Three lower bounds compared for a cosh-type well in four-dimensional hyperbolic space

(a) A particle in four-dimensional hyperbolic space of curvature −1 has H = −∇² + V with V = 2 cosh²r (ħ²/2m = 1), where r is the distance from a fixed point. E₀ is its lowest energy. Bound E₀ by a solvable potential, by a factorization and by Temple's inequality.
(b) As in (a), with V = 4 cosh²r.

Bounds are rounded outwards (lower ones down, upper ones up), and energy variances are rounded up. Gaps, percentages and ratios of misses come from the rounded numbers as printed.

(a) The ground state has no node, so work among radial states. Here ∇²ψ = ψ″ + 3ψ′ coth r, with weight sinh³r. Put y = sech²r ∈ (0, 1], so that y′ = −2y tanh r, tanh²r = 1 − y and V = 2/y.

The Pöschl–Teller potential V₀ = −12y has levels eₙ = 9/4 − (3/2 − 2n)² for n < 3/4, and a continuum from 9/4. Since
  y(V − V₀ − 39/4) = 2 − 39y/4 + 12y² = 12(y − 13/32)² + 5/256 ≥ 0
min–max gives E₀ ≥ 39/4.

For real W(r), integrating ‖ψ′ + Wψ‖² by parts gives H = A†A + U, with A = d/dr + W and U = V + div W − W², where div W = W′ + 3W coth r. As A†A ≥ 0, E₀ ≥ inf U, and a number lies under U if the difference can be written with no negative term. With W = (a + by + ky²) tanh r, U = 2/y + 3a − a² + (a² − 2ab + a + b)y + (2ab − 2ak − b² + 3b − k)y² + (2ak + b² − 2bk + 5k)y³ + (2bk − k²)y⁴ + k²y⁵, and inf U is largest near a = 4.99, b = −5.66 and k = 3.35. For W = (5 − 29y/5 + 18y²/5) tanh r,
  div W = 15 − 4y/5 − 21y² + 18y³ and W² = 25 − 83y + 3191y²/25 − 557y³/5 + 1368y⁴/25 − 324y⁵/25
  U = 2/y − 10 + 411y/5 − 3716y²/25 + 647y³/5 − 1368y⁴/25 + 324y⁵/25
  y(U − 7408/675) = 2 − 14158y/675 + 411y²/5 − 3716y³/25 + 647y⁴/5 − 1368y⁵/25 + 324y⁶/25 = (y − 2/3)²[(y − 1/3)²[(324/25)(y − 10/9)² + 551/55] + (7442/275)(y − 89/366)²] + (1/450)(y − 4/3)² ≥ 0
so E₀ ≥ 7408/675 > 10.97.

Let E₁ be the next level in this sector. The Pöschl–Teller potential V₀ = −30y has levels eₙ = 9/4 − (7/2 − 2n)² for n < 7/4, and a continuum from 9/4. Since
  y(V − V₀ − 46/3) = 2 − 46y/3 + 30y² = 30(y − 23/90)² + 11/270 ≥ 0
min–max gives E₁ ≥ 46/3. If E₁ ≥ ρ, then (H − E₀)(H − ρ) ≥ 0, so a state of mean energy η < ρ and variance σ² gives Temple's bounds η − σ²/(ρ − η) ≤ E₀ ≤ η.

For ψ = (1 − y/2)φ with φ = (sech r)^(9/2), (H − 12)ψ = (2/y − 79/4 + 337y/8 − 195y²/8)φ. Averaging over the normalized φ², ⟨yⁿ⁺¹⟩/⟨yⁿ⟩ = (n + 3)/(n + 5), so ⟨1/y²⟩ = 6, ⟨1/y⟩ = 2, ⟨y⟩ = 3/5, ⟨y²⟩ = 2/5, ⟨y³⟩ = 2/7 and ⟨y⁴⟩ = 3/14. Then
  ‖ψ‖² = ⟨1 − y + y²/4⟩ = 1 − 3/5 + 1/10 = 1/2
  (ψ, (H − 12)ψ) = ⟨2/y − 83/4 + 52y − 727y²/16 + 195y³/16⟩ = 4 − 83/4 + 156/5 − 727/40 + 195/56 = −17/70
  ‖(H − 12)ψ‖² = ⟨4/y² − 79/y + 8937/16 − 28183y/16 + 175189y²/64 − 65715y³/32 + 38025y⁴/64⟩ = 24 − 158 + 8937/16 − 84549/80 + 175189/160 − 65715/112 + 114075/896 = 14363/4480
so η = 12 + (−17/70)/(1/2) = 403/35 and σ² = (14363/4480)/(1/2) − (17/35)² < 6.18. Thus E₀ ≥ 403/35 − 6.18/(46/3 − 403/35) > 9.89.

So 10.97 ≤ E₀ ≤ 11.52, a gap of 5.9% of the zero-point energy (9.28). Numerically (uncertified) E₀ ≈ 11.278. On the same scale the lower bounds 9.75, 10.97 and 9.89 miss it by 16%, 3.3% and 15%, and the upper by 2.6%. Here the factorization comes 1.388/0.308 ≈ 4.5 times closer than Temple's inequality.

(b) Put y = sech²r ∈ (0, 1], so that y′ = −2y tanh r, tanh²r = 1 − y and V = 4/y.

The Pöschl–Teller potential V₀ = −63y/4 has levels eₙ = 9/4 − (2 − 2n)² for n < 1, and a continuum from 9/4. Since
  y(V − V₀ − 63/4) = 4 − 63y/4 + 63y²/4 = (63/4)(y − 1/2)² + 1/16 ≥ 0
min–max gives E₀ ≥ −7/4 + 63/4 = 14.

With W = (a + by) tanh r, U = 4/y + 3a − a² + (a² − 2ab + a + b)y + (2ab − b² + 3b)y² + b²y³, and inf U is largest near a = 4.70 and b = −1.95. For W = (24/5 − 2y) tanh r,
  div W = 72/5 + 14y/5 − 6y² and W² = 576/25 − 1056y/25 + 116y²/5 − 4y³
  U = 4/y − 216/25 + 1126y/25 − 146y²/5 + 4y³
  y(U − 119/8) = 4 − 4703y/200 + 1126y²/25 − 146y³/5 + 4y⁴ = (y − 5/12)²[(1 − y)(328/15 − 4y) + 277/300] + (25/576 − 22y/675) ≥ 0
so E₀ ≥ 119/8 > 14.87.

The Pöschl–Teller potential V₀ = −42y has levels eₙ = 9/4 − (9/2 − 2n)² for n < 9/4, and a continuum from 9/4. Since
  y(V − V₀ − 207/8) = 4 − 207y/8 + 42y² = 42(y − 69/224)² + 53/3584 ≥ 0
min–max gives E₁ ≥ −4 + 207/8 = 175/8.

For ψ = φ = sech⁵r, (H + 10)ψ = (4/y + 30y)φ. Averaging over the normalized φ², ⟨yⁿ⁺¹⟩/⟨yⁿ⟩ = (2n + 7)/(2n + 11), so ⟨1/y²⟩ = 21/5, ⟨1/y⟩ = 9/5, ⟨y⟩ = 7/11 and ⟨y²⟩ = 63/143. Then
  (ψ, (H + 10)ψ) = ⟨4/y + 30y⟩ = 36/5 + 210/11 = 1446/55
  ‖(H + 10)ψ‖² = ⟨16/y² + 240 + 900y²⟩ = 336/5 + 240 + 56700/143 = 503148/715
so η = −10 + 1446/55 = 896/55 and σ² = 503148/715 − (1446/55)² < 12.5. Thus E₀ ≥ 896/55 − 12.5/(175/8 − 896/55) > 14.05.

So 14.87 ≤ E₀ ≤ 16.30, a gap of 12% of the zero-point energy (11.7). Numerically (uncertified) E₀ ≈ 15.694. On the same scale the lower bounds 14.00, 14.87 and 14.05 miss it by 14%, 7.0% and 14%, and the upper by 5.2%. Here the factorization comes 1.644/0.824 ≈ 2.0 times closer than Temple's inequality.